Young-diagram inequalities for an SU(4) strip with two sites, two triangles and four squares per cell

For each n ∈ ℤ, the sites aₙ and bₙ have four states (colours), P swaps two sites, and

H = Σₙ [P(aₙ, bₙ) + P(bₙ, aₙ₊₂) + P(aₙ, aₙ₊₁) + 2 P(aₙ, aₙ₊₂) + P(bₙ, bₙ₊₁)].

Bound the ground-state energy per cell, e, in exact rationals.

Bounds are rounded outwards (lower ones down, upper ones up), but values after ≈ are rounded to the nearest. The gap and percentages come from the printed bounds.

Averaged over n, let x = ⟨P(aₙ, bₙ) + P(bₙ, aₙ₊₂)⟩/2, y = ⟨P(aₙ, aₙ₊₁)⟩, z = ⟨P(aₙ, aₙ₊₂)⟩ and u = ⟨P(bₙ, bₙ₊₁)⟩, so that e = 2x + y + 2z + u. A block here is two groups of sites, with one coupling inside each and one between them. The sum P(A) of all swaps in a group equals Σ(column − row) over the boxes of its Young diagram, which has at most four rows and is written by row lengths. The swaps across are P(A; B) = P(A ∪ B) − P(A) − P(B), and α⊗β → γ gives the diagrams of A, B and A ∪ B. A block's lowest level, averaged over its images under the lattice's symmetries, is a linear inequality on the means, and a linear program combines these.

Single bonds give x ≥ −1, y ≥ −1, z ≥ −1 and u ≥ −1, so e ≥ −2 − 1 − 2 − 1 = −6. Such blocks of three or four gain nothing in x, y, z and u alone.

Blocks of five sites:
- P(b₁, a₂, b₃; b₂, a₃) is least for [21]⊗[11] → [2111], at −5 − 0 + 1 = −4, so 3x + y + 2u ≥ −4 (the last optimum had −6).
- P(a₁, b₁, b₃, a₅; a₃) is least for [211]⊗[1] → [2111], at −5 + 2 = −3, so x + z ≥ −3/2 (was −2).
- P(a₁, a₂, a₄, a₅; a₃) is least for [211]⊗[1] → [2111], at −5 + 2 = −3, so y + z ≥ −3/2 (was −2).
Then e = (1/2)(3x + y + 2u) + (1/2)(x + z) + (1/2)(y + z) + z ≥ −2 − 3/4 − 3/4 − 1 = −9/2 = −4.5. An optimal point is x = −1/2, y = −1/2, z = −1, u = −1.

Blocks of six sites:
- P(b₁, a₂, b₃, a₄; b₂, a₃) is least for [211]⊗[2] → [2211], at −5 + 2 − 1 = −4, tied with [22]⊗[11] → [2211], [22]⊗[2] → [222] and [31]⊗[11] → [3111], so 2x + y + u ≥ −2 (was −5/2).
Then e = (2x + y + u) + 2z ≥ −2 − 2 = −4. An optimal point is x = −1/2, y = 0, z = −1, u = −1.

Bring in the uncoupled p = ⟨P(bₙ, bₙ₊₂)⟩, which must cancel in the end:
- P(a₁, b₁, a₂, b₃, a₅; a₃) is least for [221]⊗[1] → [2211], at −5 + 2 = −3, tied with [311]⊗[1] → [3111], so 2x + y + 2z ≥ −3.
- P(a₁, b₁, a₂, a₄, a₅; a₃) is least for [221]⊗[1] → [2211], at −5 + 2 = −3, tied with [311]⊗[1] → [3111], so x + 2y + 2z ≥ −3.
- P(b₁, b₂, a₃, b₄, b₅; b₃) is least for [221]⊗[1] → [2211], at −5 + 2 = −3, tied with [311]⊗[1] → [3111], so x + 2u + 2p ≥ −3.
- 2P(b₁, b₃; b₂) − P(b₁, b₃) is least for [11]⊗[1] → [111], at 2(−3 + 1) − (−1) = −3, tied with [2]⊗[1] → [21], so 4u − p ≥ −3.
Then e = (14/15)(2x + y + 2z) + (1/30)(x + 2y + 2z) + (1/10)(x + 2u + 2p) + (1/15)z + (1/5)(4u − p) ≥ −14/5 − 1/10 − 3/10 − 1/15 − 3/5 = −58/15 ≈ −3.8667. An optimal point is x = −1/3, y = −1/3, z = −1, u = −13/15, p = −7/15.

All two-group blocks of up to six among nine consecutive sites (ordered a₁, b₁, a₂, …), with 13 unknowns, give e ≥ −3.8193 from 10 inequalities, a separate certificate that is not printed. The uncoupled p was picked with hindsight, by trying subsets of the means in this program's certificate.

From above, take products of antisymmetrized blocks. A swap is −1 inside one, and between blocks its mean is the chance of equal colours. Periods of 1, 2, 3 and 4 cells were searched.
- Single sites, repeated every three cells: give colour 1 to a₁, b₃, colour 2 to b₁, a₂ and colour 3 to b₂, a₃. Then x = 0, y = 0, z = 0 and u = 0, so e ≤ 0.
- Pairs, repeated every three cells: antisymmetrize a₁a₃ in colours {1, 2} and b₂b₃ in colours {1, 3}; give colour 4 to b₁, a₂. Then x = (4×0 + 2×1/4)/6 = 1/12, y = (2×0 + 1/2)/3 = 1/6, z = (−1 + 2×0)/3 = −1/3 and u = (2×0 − 1)/3 = −1/3, so e ≤ −2/3 ≈ −0.6667.
- Up to four sites, repeated every four cells: antisymmetrize a₁b₁a₂a₃ in a singlet and b₂b₃a₄b₄ in a singlet. Then x = (−4×1 + 4×1/4)/8 = −3/8, y = (−2×1 + 2×1/4)/4 = −3/8, z = (−1 + 3×1/4)/4 = −1/16 and u = (2×1/4 − 2×1)/4 = −3/8, so e ≤ −13/8 = −1.625.

Numerically, weighted clusters of 8 sites certify e ≥ −4.00001 (2 s), and a matrix-product state of bond dimension 32 certifies e ≤ −2.268 (27 s). The gap between the rational bounds −3.8193 (from all two-group blocks) and −13/8 is 2.19, about 58% of the best upper bound's depth below the infinite-temperature energy of 1.5.

The matrix-product state has x = −0.487, y = −0.284, z = −0.298, u = −0.415 and p = −0.013 (uncertified).